Lowest level of a hexomino with repulsive walls

· A · ·
B C D E
F · · ·

In the union of these 6 unit squares, a particle has the energy ∫|∇ψ|² + ∮αψ², so that ∂ψ/∂n + αψ = 0 on the boundary. Here α = 3 on every wall. Bound the lowest eigenvalue λ, in the continuum. Also bound s = ∫ψ² over the walls with α = 3, for the normalized ground state.

Bounds are rounded outwards (lower ones down, upper ones up). Gaps and the bounds on s come from the printed numbers.

A constant ψ gives λ ≤ (3×14)/6 = 7. Along a straight run of squares, the energy per unit probability is at least the lowest level of an interval with the same length and end coefficients.

direction | runs | length | α at the ends | level ≥
along x | A, F | 1 | 3, 3 | 3.906
along x | BCDE | 4 | 3, 3 | 0.455
along y | AC, BF | 2 | 3, 3 | 1.421
along y | D, E | 1 | 3, 3 | 3.906

No square's two runs are cheaper than B's, so slicing gives λ ≥ 1.876.

From above, try a piecewise bilinear ψ with these corner values:

 ·  3  3  ·  ·
 3 17 16  4  1
10 15 11  5  1
 3  2  ·  ·  ·

Summed over A to F, ∫|∇ψ|² = (1096 + 660 + 120 + 546 + 76 + 660)/6 = 1579/3 and ∫ψ² = (3970 + 4866 + 7890 + 3180 + 310 + 2346)/36 = 11281/18. The integral of ψ² is 899 where α = 3. So λ ≤ 58020/11281 ≤ 5.144.

Hersch's method gives each shared edge its own number p, and adds p∫ψ² over that edge to the energy on one side and −p∫ψ² on the other, which changes nothing in total. Each square then separates into intervals with these Robin coefficients at their ends (α at walls), and λ is at least the lowest square's level. The table gives each interval's two coefficients and its ground state, with rounded constants and coordinates measured within the square, and adds up the exact levels, each rounded down.

square | x ends: ground state | y ends: ground state | level ≥
A | (3, 3): sin(1.98x + 0.58) | (−0.93, 3): sinh(0.656(1−y) + 0.22) | 3.906 − 0.431 = 3.475
B | (3, −0.3): sin(0.958x + 0.31) | (0.93, 3): sin(1.60(1−y) + 0.49) | 0.918 + 2.575 = 3.493
C | (0.3, 0.72): cos(0.952x − 0.31) | (3, 0.93): sin(1.60y + 0.49) | 0.907 + 2.575 = 3.482
D | (−0.72, 0.93): sinh(0.656(1−x) + 0.88) | (3, 3): sin(1.98y + 0.58) | −0.431 + 3.906 = 3.475
E | (−0.93, 3): sinh(0.656(1−x) + 0.22) | (3, 3): sin(1.98y + 0.58) | −0.431 + 3.906 = 3.475
F | (3, 3): sin(1.98x + 0.58) | (3, −0.93): sinh(0.656y + 0.22) | 3.906 − 0.431 = 3.475

Hence λ ≥ 3.475, set by A, D, E and F. Subdividing tightens this. Each row below uses the optimal p on its grid for the lower bound, and Rayleigh–Ritz with piecewise biquadratic functions for the upper one. Graded parts grow as 1:3:5:… from both ends.

parts per side | numbers p | functions | lower | upper | gap/upper | time
1 | 5 | 39 | 3.482 | 3.596 | 3.2% | 8 ms
2 equal | 34 | 125 | 3.535 | 3.586 | 1.4% | 10 ms
4 graded | 164 | 441 | 3.568 | 3.582 | 0.39% | 30 ms
8 graded | 712 | 1649 | 3.5778 | 3.5814 | 0.10% | 80 ms
16 graded | 2960 | 6369 | 3.58038 | 3.58127 | 0.025% | 0.3 s

If α = 3 is changed to β, the old ground state shows that the new level is at most 3.58127 + (β − 3)s.

β | lower | upper | hence
1.5 | 2.3536 | 2.3542 | s ≤ 0.819
2.7 | 3.3825 | 3.3839 | s ≤ 0.663
3.3 | 3.7593 | 3.7613 | s ≥ 0.593
4.5 | 4.3431 | 4.3462 | s ≥ 0.507

The best biquadratic trial state has s = 0.628, with 32.4% along the bottom of CDE, 13.4% along the top of DE, 12.4% along the top of B, 10.8% along the left of BF and 31.0% along the other six.